A donor in an oblate valley and a magnetic field

The masses along x, y and z are 1, 1 and 0.5. In effective atomic units H = ½(p_x + A_x)² + ½(p_y + A_y)² + p_z² − 1/r, with A = 0.1(−y, x, 0) for a field B = 0.2. Enclose E, the lowest level with L_z = m = −2 and odd parity under z → −z, in the 3D continuum.

Bounds are rounded outwards (lower ones down, upper ones up). Gaps and percentages come from the printed numbers.

Without the attraction the spectrum starts at E₀ = 0.1, the lowest Landau level.

Lowering every inverse mass to 1 and dropping the harmonic term leaves a Coulomb level with n = 4, so E ≥ −1/(2·1·4²) − 0.2 ≥ −0.23125. The kinetic energy contains ½(p_x² + p_y² + p_z²) and ½p_z². Each can take part of the charge, as a Coulomb problem in 3 and 1 dimensions with n ≥ 4 and 1. Shares in the ratio 16 : 1 give E ≥ −1/34 − 0.2 ≥ −0.22942. From above, the trial function r³ e^(−λr) with nℓ = 4f has ⟨H⟩ = (2/3)λ² − 0.25λ − 0.2 + 0.075/λ², and λ = 0.63 gives E ≤ 0.09607.

To prove E ≥ ε, show that H − ε has no negative eigenvalue. For a share t of the kinetic energy, write H − ε = [t(p² + λ²)/2 − 1/r] + W. The bracket is diagonal in the Sturmians, which are Coulomb functions with the common exponent λ and ⟨1/r⟩ = 1. Its entries are tλn − 1, with n = radial nodes + ℓ + 1, so only the first few are negative. W is a sum of squares ‖Xψ‖². Projecting each Xψ on a few Sturmians can only lower it, and leaves a finite matrix (Bazley–Fox).

Take t = 1, λ = 0.13 and ε = −0.20846, so that W = 0.005(x² + y²) + 0.5p_z² + 0.00001. Drop the last term, which is positive. Let c₁ to c₈ be ψ's coefficients on (nℓ) = 4f, 5f, 6f, 6h, 7f, 7h, 8f, 8h. The bracket is nonnegative on all others, and on these it gives
  −0.48c₁² − 0.35c₂² − 0.22c₃² − 0.22c₄² − 0.09c₅² − 0.09c₆² + 0.04c₇² + 0.04c₈².
Projected on n ≤ 6, the term in x² + y² adds
  136.5(c₁ − (3√2/4)c₂ + (1/2)c₃ − (√5/5)c₄ − (√30/60)c₅ + (√15/30)c₆)²
  + 187.8(c₂ − √2 c₃ + (4√10/55)c₄ + (√15/5)c₅ − (√30/11)c₆ − 0.1557c₇ + 0.1693c₈)²
  + 97.54(c₃ − 1.351c₅ + (2√330/75)c₇)²
  + 111.7(c₄ − (41√3/90)c₆ + (√78/45)c₈)²
  + 30.04(c₅ − (2√11/11)c₇)²
  + 76.92(c₆ − (√26/13)c₈)².
The term in p_z² adds
  0.08577(c₁ + 0.3201c₂ − (12/127)c₃ − (42√5/127)c₄ − (√30/127)c₅ − (7√15/127)c₆)²
  + 0.08829(c₂ + (11√2/69)c₃ + 0.01833c₄ − (4√15/115)c₅ − 0.6668c₆)²
  + 0.05181(c₃ + (2√5/55)c₄ + (√30/10)c₅ + (4√15/55)c₆)²
  + 0.03545(c₄ + (√3/6)c₆)²
  + 0.03250(c₅)²
  + 0.03250(c₆)².
The sum has the diagonal 136, 341, 507, 149, 322, 195, 38.4, 21.6. Eliminating c₈ down to c₁ gives the pivots 21.6, 37.3, 9.44, 30.7, 2.94, 16.5, 8.44, 2.33. With no negative pivots, E ≥ −0.20846.

Now every square is projected on n ≤ N + 1 and ℓ ≤ max ℓ + 1. The upper bound is Rayleigh–Ritz's on n ≤ N, with its own λ, and both are checked in interval arithmetic.
N | max ℓ | functions | λ | t | lower | upper | gap/binding | seconds, given λ
4 | 3 | 1 | 0.75 | 0.19 | −0.011 | 0.097 | 1.3 | 0.06
5 | 4 | 2 | 0.7 | 0.18 | −0.003 | 0.085 | 1.0 | 0.06
6 | 5 | 4 | 0.65 | 0.18 | 0.0053 | 0.040 | 0.41 | 0.06
8 | 7 | 9 | 0.65 | 0.17 | 0.0112 | 0.0245 | 0.16 | 0.06
10 | 9 | 16 | 0.8 | 0.13 | 0.0134 | 0.0184 | 0.059 | 0.07
13 | 12 | 30 | 0.8 | 0.13 | 0.01447 | 0.0163 | 0.021 | 0.09
17 | 16 | 56 | 0.8 | 0.13 | 0.014820 | 0.01509 | 0.0032 | 0.08
23 | 20 | 108 | 1 | 0.1 | 0.0148663 | 0.014908 | 4.9e-4 | 0.1
31 | 24 | 198 | 1.2 | 0.083 | 0.01487175 | 0.0148782 | 7.6e-5 | 0.2
43 | 30 | 378 | 1.5 | 0.059 | 0.014872540 | 0.01487296 | 4.9e-6 | 0.3
58 | 38 | 684 | 2 | 0.037 | 0.014872581 | 0.014872594 | 1.5e-7 | 1
The binding energy obeys 0.085127406 ≤ E₀ − E ≤ 0.085127419, and relative gaps use its lower end. The earlier lower bounds fall short of the best upper one by 289% (heaviest mass), 287% (split charge) and 262% (the worked projection).

At N = 31 and ε = 0.01487175, W = 0.4585|p_x − ip_y − 0.1i(x − iy)|² + 0.000415(x² + y²) + 0.9585p_z² + 0.00046825. Without the term in |p_x − ip_y − 0.1i(x − iy)|², the bound is 0.000; without x² + y², the bound is 0.003; without p_z², the bound is −0.082.

Keeping only the lowest angular momenta, at N = 31 and the same λ, with t searched afresh:
max ℓ | its weight in ψ at N = 58 (uncertified) | lower | upper
3 | 0.5848 | −0.008 | 0.081
5 | 0.2692 | 0.0091 | 0.037
7 | 0.0971 | 0.0124 | 0.0230
9 | 0.0327 | 0.01395 | 0.0181
11 | 0.0108 | 0.01453 | 0.0162

The best Ritz function's moments (uncertified), with the first trial's in brackets, are ⟨1/r⟩ ≈ 0.122 (0.158), ⟨x² + y²⟩ ≈ 27.6 (37.8), ⟨z²⟩ ≈ 69.4 (18.9), ⟨p_x² + p_y²⟩ ≈ 0.327 (0.265) and ⟨p_z²⟩ ≈ 0.0350 (0.132).

Varying B:
B | E₀ | binding at least | at most
0.06 | 0.03 | 0.059526 | 0.059527
0.14 | 0.07 | 0.076768 | 0.076769
0.2 | 0.1 | 0.085127 | 0.085128
0.28 | 0.14 | 0.093558 | 0.093562

The sector's lowest level of H + gp_z² is concave in g, and its slope is the mean ⟨p_z²⟩. So the chords between lower bounds at ±g and E ≤ 0.014872594 enclose that mean.
g | lower at g | lower at −g | mean ≥ | ≤
0.3 | 0.023988159 | 0.002308433 | 0.030 | 0.042
0.03 | 0.015907697 | 0.013804343 | 0.0345 | 0.0357
0.003 | 0.014977552 | 0.014767278 | 0.03498 | 0.03511